Fe²⁴⁺, 2p4p ¹P: a two-sided bound from the variance of an open-shell trial state

Electrons 1 and 2 move around a fixed nucleus of charge 26. Their distances from it are a and b, and from each other u, and ∇ acts on the coordinates of both. E is the second level with orbital angular momentum 1 and even parity whose spatial part is symmetric in 1 and 2. In units of 1/26 bohr and 676 hartree
  H = −∇²/2 + V, with V = −1/a − 1/b + 1/(26u).
The task is to bound E from both sides, without a basis set.

The configurations are |a − b| ≤ u ≤ a + b. The cosines of the triangle's angles at 1, 2 and the nucleus are c₁ = (a² + u² − b²)/(2au), c₂ = (b² + u² − a²)/(2bu) and c = (a² + b² − u²)/(2ab). The Cartesian coordinates x₁, y₁, x₂, y₂ are measured from the nucleus. States of this symmetry can be taken to be ψ = χ(F(a, b, u) − F(b, a, u)), where χ = x₁y₂ − y₁x₂. As ∇²χ = 0, ∇²(χf) = χΔf, where Δf = ∇²f + 2∇χ·∇f/χ. Then
  |∇a|² = 1, |∇b|² = 1, |∇u|² = 2, ∇a·∇b = 0, ∇a·∇u = c₁, ∇b·∇u = c₂, Δa = 4/a, Δb = 4/b, Δu = 8/u.
Hψ has the same form, with F replaced by VF − ΔF/2.

Let E₊ be the next level of this symmetry above E, and E₋ the one below. On these states (H − E)(H − E₊) ≥ 0 and (H − E₋)(H − E) ≥ 0, as no level lies between. For a trial state with E₋ < ⟨H⟩ < E₊ and variance σ² = ⟨H²⟩ − ⟨H⟩², that gives
  ⟨H⟩ − σ²/(E₊ − ⟨H⟩) ≤ E ≤ ⟨H⟩ + σ²/(⟨H⟩ − E₋) (the Temple–Kato inequalities).
E₋ may be replaced by a variational upper bound that is still below ⟨H⟩. E₊ may be replaced by a proved lower bound that is still above ⟨H⟩, but not by a variational estimate, which is too high. So first bound E₊ from below.

Leaving out the repulsion can only lower each level. In what is left, K = −∇²/2 − 1/a − 1/b, the electrons move independently in hydrogen-like orbitals of energy −1/(2n²). Its lowest states of this symmetry are 2p3p, 2p4p, 2p5p and so on, so this alone gives E₊ ≥ −29/200 ≈ −0.145. From here on, proved bounds are rounded outwards at each step, starting from unrounded values. The final window comes from the printed bounds, as does its share of the binding energy, which is rounded up.

To keep part of the repulsion, use Bazley's projection. For orthonormal states |i⟩ and the matrix U with entries ⟨i|u|j⟩, Cauchy–Schwarz gives 1/u ≥ Σ|i⟩(U⁻¹)ᵢⱼ⟨j|. Take the N lowest states of K. Then H is above an operator that is K + U⁻¹/26 on their span, and K on the rest.
  state | level of K | its row of U, up to the diagonal
  2p3p | −13/72 | 13.7896
  2p4p | −5/32 | −3.4012, 23.7050
  2p5p | −29/200 | −1.3263, −6.1582, 36.9538
E₊ is at least the smaller of the N × N matrix's third eigenvalue and the first level of K that is left out.
  N | third eigenvalue | first level left out
  3 | −0.1439 | −0.1389
With the exact U, N = 3 proves E₊ ≥ −0.1439.

For the level below, the trial state with F = exp(−0.23a − 0.48b) proves E₋ ≤ −0.1769.

Now take F = P exp(−S), with S = αa + βb, where α < β, so that electron 1 is the outer one. Then
  VF − ΔF/2 = (WP + ∇S·∇P − ΔP/2) exp(−S), with W = V + ΔS/2 − |∇S|²/2 = (2α − 1)/a + (2β − 1)/b + 1/(26u) − α²/2 − β²/2.
The variance is the squared norm of (H − ⟨H⟩)ψ for a normalized ψ. Minimizing σ² itself can drift to the higher, more diffuse levels, where it is smaller. A large variational calculation, which is no part of the proof, puts E near e = −0.1543 (computed), so minimize ⟨(H − e)²⟩ = σ² + (⟨H⟩ − e)² instead.
Each round shows how much of the variance lies in a few regions, which are set from that calculation, but chooses its term by scanning a fixed list of 36 terms for P. Any that push α too low or above 0.94β are set aside. The best of the rest, one of the next four and a few drawn at random are shortlisted and optimized more precisely, and the best of them is kept. The tables leave out near-ties with it. For each state that is kept, P is optimized again after S is rounded. These rounds are only computed, and the last state is then treated rigorously.

The outer orbital has two radial nodes, so start with S = 0.2426a + 0.5b and P = 77.6 − 20.04a + a².
Then ⟨H⟩ ≈ −0.15430548 and σ² ≈ 1.6×10⁻⁷. Temple's correction is about 1.6×10⁻⁷/0.010 ≈ 1.6×10⁻⁵.

Round 1. Of six regions, which may overlap, those with the most variance are:
  region | probability | share of σ²
  u < 10 | 8% | 70%
  max(a, b) < 10 | 10% | 69%
  c > 0.6 | 10% | 56%
Some shortlisted terms have these values of ∇S·∇g − Δg/2:
  g = 1/(5 + a + b)²: 4/(a(5 + a + b)³) + 4/(b(5 + a + b)³) − 2α/(5 + a + b)³ − 2β/(5 + a + b)³ − 6/(5 + a + b)⁴
  g = ab: −2a/b − 2b/a + αb + βa
  g = b²/(5 + a + b)²: −5/(5 + a + b)² + 2βb/(5 + a + b)² + 4b²/(a(5 + a + b)³) + 8b/(5 + a + b)³ − 2αb²/(5 + a + b)³ − 2βb²/(5 + a + b)³ − 6b²/(5 + a + b)⁴
  g = u/(10 + u): −4/(u(10 + u)) + αc₁/(10 + u) + βc₂/(10 + u) + 6/(10 + u)² − αuc₁/(10 + u)² − βuc₂/(10 + u)² − 2u/(10 + u)³
With all the parameters optimized again for each shortlisted term:
  term | its coefficient | ⟨(H − e)²⟩
  1/(5 + a + b)² | no gain (meaning under about 1%)
  ab | 0.0012 | 1.54×10⁻⁷
  au/(10 + u) | −0.21 | 8.17×10⁻⁸
  b²/(5 + a + b)² | 2.6 | 1.54×10⁻⁷
  u/(10 + u) | −2.4 | 5.83×10⁻⁸
Keep u/(10 + u). Rounded, S = 0.2427a + 0.5b and P = 77.8 − 19.96a + a² − 2.4u/(10 + u).
Then ⟨H⟩ ≈ −0.154305882 and σ² ≈ 5.8×10⁻⁸. Temple's correction is about 5.8×10⁻⁸/0.010 ≈ 5.8×10⁻⁶.

Round 2. Of six regions, which may overlap, those with the most variance are:
  region | probability | share of σ²
  u < 10 | 8% | 29%
  max(a, b) < 10 | 10% | 27%
  c > 0.6 | 10% | 43%
Some shortlisted terms have these values of ∇S·∇g − Δg/2:
  g = a²u: −4a²/u − 5u − 2ac₁ + 2αau + αa²c₁ + βa²c₂
  g = u³: −18u + 3αu²c₁ + 3βu²c₂
  g = au: −4a/u − 2u/a − c₁ + αu + αac₁ + βac₂
  g = b: β − 2/b
With all the parameters optimized again for each shortlisted term:
  term | its coefficient | ⟨(H − e)²⟩
  a²u | 0.00020 | 3.12×10⁻⁸
  u³ | 0.000059 | 3.48×10⁻⁸
  au | 0.0033 | 4.00×10⁻⁸
  au/(10 + u) | 0.18 | 5.26×10⁻⁸
  b | 0.0068 | 5.77×10⁻⁸
Keep a²u. Rounded, S = 0.243a + 0.5b and P = 78.3 − 20.01a + a² − 3u/(10 + u) + 0.0002a²u.
Then ⟨H⟩ ≈ −0.154306239 and σ² ≈ 3.2×10⁻⁸. Temple's correction is about 3.2×10⁻⁸/0.010 ≈ 3.2×10⁻⁶.

Round 3. Of six regions, which may overlap, those with the most variance are:
  region | probability | share of σ²
  u < 10 | 8% | 64%
  max(a, b) < 10 | 10% | 59%
  c > 0.6 | 10% | 42%
Some shortlisted terms have these values of ∇S·∇g − Δg/2:
  g = bu: −4b/u − 2u/b − c₂ + βu + αbc₁ + βbc₂
  g = u²: −10 + 2αuc₁ + 2βuc₂
  g = u: −4/u + αc₁ + βc₂
With all the parameters optimized again for each shortlisted term:
  term | its coefficient | ⟨(H − e)²⟩
  bu | no gain
  (a² + b² − u²)/(5 + a + b)³ | no gain
  u² | −0.0019 | 2.75×10⁻⁸
  u³ | no gain
  b(a² + b² − u²)/(5 + a + b)³ | 4.0 | 1.84×10⁻⁸
  u | −0.070 | 2.54×10⁻⁸
Keep b(a² + b² − u²)/(5 + a + b)³. Rounded, S = 0.243a + 0.5b and P = 78.3 − 20.03a + a² − 3u/(10 + u) + 0.00027a²u + 4b(a² + b² − u²)/(5 + a + b)³.
Then ⟨H⟩ ≈ −0.154306291 and σ² ≈ 1.8×10⁻⁸. Temple's correction is about 1.8×10⁻⁸/0.010 ≈ 1.8×10⁻⁶.

Round 4. Of six regions, which may overlap, those with the most variance are:
  region | probability | share of σ²
  u < 10 | 8% | 48%
  max(a, b) < 10 | 10% | 42%
  c > 0.6 | 10% | 45%
Some shortlisted terms have these values of ∇S·∇g − Δg/2:
  g = a⁴: 4αa³ − 14a²
  g = b³/(5 + a + b)²: −9b/(5 + a + b)² + 3βb²/(5 + a + b)² + 4b³/(a(5 + a + b)³) + 10b²/(5 + a + b)³ − 2αb³/(5 + a + b)³ − 2βb³/(5 + a + b)³ − 6b³/(5 + a + b)⁴
  g = a³: 3αa² − 9a
  g = b²/(5 + a + b): −5/(5 + a + b) + 2βb/(5 + a + b) + 2b²/(a(5 + a + b)²) + 4b/(5 + a + b)² − αb²/(5 + a + b)² − βb²/(5 + a + b)² − 2b²/(5 + a + b)³
With all the parameters optimized again for each shortlisted term:
  term | its coefficient | ⟨(H − e)²⟩
  a⁴ | 0.000011 | 1.82×10⁻⁸
  b³/(5 + a + b)² | 0.22 | 1.64×10⁻⁸
  a³ | no gain
  b²/(5 + a + b) | 0.074 | 1.63×10⁻⁸
  b²/(5 + a + b)² | 2.0 | 1.54×10⁻⁸
Keep b²/(5 + a + b)². Rounded, S = 0.243a + 0.5b and P = 78.8 − 20.06a + a² − 3u/(10 + u) + 0.00026a²u + 4b(a² + b² − u²)/(5 + a + b)³ + 2b²/(5 + a + b)².
Then ⟨H⟩ ≈ −0.154306301 and σ² ≈ 1.6×10⁻⁸. Temple's correction is about 1.6×10⁻⁸/0.010 ≈ 1.6×10⁻⁶.

Round 5. Of six regions, which may overlap, those with the most variance are:
  region | probability | share of σ²
  u < 10 | 8% | 36%
  max(a, b) < 10 | 10% | 31%
  c > 0.6 | 10% | 51%
With all the parameters optimized again for each shortlisted term:
  term | its coefficient | ⟨(H − e)²⟩
  u² | −0.00084 | 1.47×10⁻⁸
  u³ | no gain
  (a − b)²/(10 + u) | 0.011 | 1.31×10⁻⁸
  ab/(5 + a + b) | −0.019 | 1.34×10⁻⁸
Keep (a − b)²/(10 + u). Rounded, S = 0.243a + 0.5b and P = 78.9 − 20.076a + a² − 3u/(10 + u) + 0.00028a²u + 4b(a² + b² − u²)/(5 + a + b)³ + 2.7b²/(5 + a + b)² + 0.011(a − b)²/(10 + u).
Then ⟨H⟩ ≈ −0.154306305 and σ² ≈ 1.3×10⁻⁸. Temple's correction is about 1.3×10⁻⁸/0.010 ≈ 1.3×10⁻⁶.

Round 6. Of six regions, which may overlap, those with the most variance are:
  region | probability | share of σ²
  u < 10 | 8% | 35%
  max(a, b) < 10 | 10% | 31%
  c > 0.6 | 10% | 50%
Some shortlisted terms have these values of ∇S·∇g − Δg/2:
  g = b²: 2βb − 5
  g = bu²: −10b − 2u²/b − 2uc₂ + βu² + 2αbuc₁ + 2βbuc₂
With all the parameters optimized again for each shortlisted term:
  term | its coefficient | ⟨(H − e)²⟩
  b² | no gain
  u²/(5 + a + b) | −0.015 | 1.20×10⁻⁸
  bu² | 0.00013 | 1.01×10⁻⁸
  (a² + b² − u²)/(5 + a + b)² | 0.24 | 1.21×10⁻⁸
Keep bu². Rounded, S = 0.2428a + 0.5003b and P = 78.56 − 20.066a + a² − 3u/(10 + u) + 0.00027a²u + 5b(a² + b² − u²)/(5 + a + b)³ + 2b²/(5 + a + b)² + 0.03(a − b)²/(10 + u) + 0.00013bu².
Then ⟨H⟩ ≈ −0.154306330 and σ² ≈ 1.0×10⁻⁸. Temple's correction is about 1.0×10⁻⁸/0.010 ≈ 1.0×10⁻⁶.

Round 7. Of six regions, which may overlap, those with the most variance are:
  region | probability | share of σ²
  u < 10 | 8% | 46%
  max(a, b) < 10 | 10% | 38%
  c > 0.6 | 10% | 52%
Some shortlisted terms have these values of ∇S·∇g − Δg/2:
  g = au²: −10a − 2u²/a − 2uc₁ + αu² + 2αauc₁ + 2βauc₂
  g = a²b: −2a²/b − 5b + 2αab + βa²
With all the parameters optimized again for each shortlisted term:
  term | its coefficient | ⟨(H − e)²⟩
  au² | −0.000091 | 9.36×10⁻⁹
  (a − b)/(10 + u) | −0.69 | 9.90×10⁻⁹
  ab | −0.0077 | 7.98×10⁻⁹
  u³ | −0.000033 | 9.42×10⁻⁹
  u/(5 + a + b)² | no gain
  a²b | −0.00042 | 8.21×10⁻⁹
Keep ab. Rounded, S = 0.2429a + 0.5002b and P = 78.7 − 20.01a + a² − 2.9u/(10 + u) + 0.00017a²u + 5b(a² + b² − u²)/(5 + a + b)³ + 3.7b²/(5 + a + b)² − 0.041(a − b)²/(10 + u) + 0.00026bu² − 0.0078ab.
Then ⟨H⟩ ≈ −0.1543063464 and σ² ≈ 8.2×10⁻⁹. Temple's correction is about 8.2×10⁻⁹/0.010 ≈ 8.2×10⁻⁷.

Round 8. Of six regions, which may overlap, those with the most variance are:
  region | probability | share of σ²
  u < 10 | 8% | 53%
  max(a, b) < 10 | 10% | 44%
  c > 0.6 | 10% | 46%
With all the parameters optimized again for each shortlisted term:
  term | its coefficient | ⟨(H − e)²⟩
  (a − b)²/(5 + a + b)² | 0.47 | 7.50×10⁻⁹
  a³ | no gain
  (a² + b² − u²)/(5 + a + b)² | 0.24 | 7.13×10⁻⁹
Keep (a² + b² − u²)/(5 + a + b)². Rounded, S = 0.243a + 0.5001b and P = 78.86 − 20.02a + a² − 2.6u/(10 + u) + 0.00018a²u + 5b(a² + b² − u²)/(5 + a + b)³ + 4b²/(5 + a + b)² − 0.067(a − b)²/(10 + u) + 0.00025bu² − 0.0097ab + 0.3(a² + b² − u²)/(5 + a + b)².
Then ⟨H⟩ ≈ −0.1543063472 and σ² ≈ 7.3×10⁻⁹. Temple's correction is about 7.3×10⁻⁹/0.010 ≈ 7.3×10⁻⁷.
One more round still finds a gain, but only eight were planned, so stop here.

For the last state kept, quadrature with rigorous error bounds gives ⟨H⟩ ≈ −0.1543063472 and σ² ≤ 7.26×10⁻⁹. The corrections are at most 7.26×10⁻⁹/0.0104 ≤ 6.99×10⁻⁷ below and 7.26×10⁻⁹/0.0225 ≤ 3.23×10⁻⁷ above, which proves −0.154307047 ≤ E ≤ −0.154306024.

The window is 1.0×10⁻⁶ wide, at most 3.5×10⁻⁵ of the binding energy below the continuum for this symmetry at −0.125.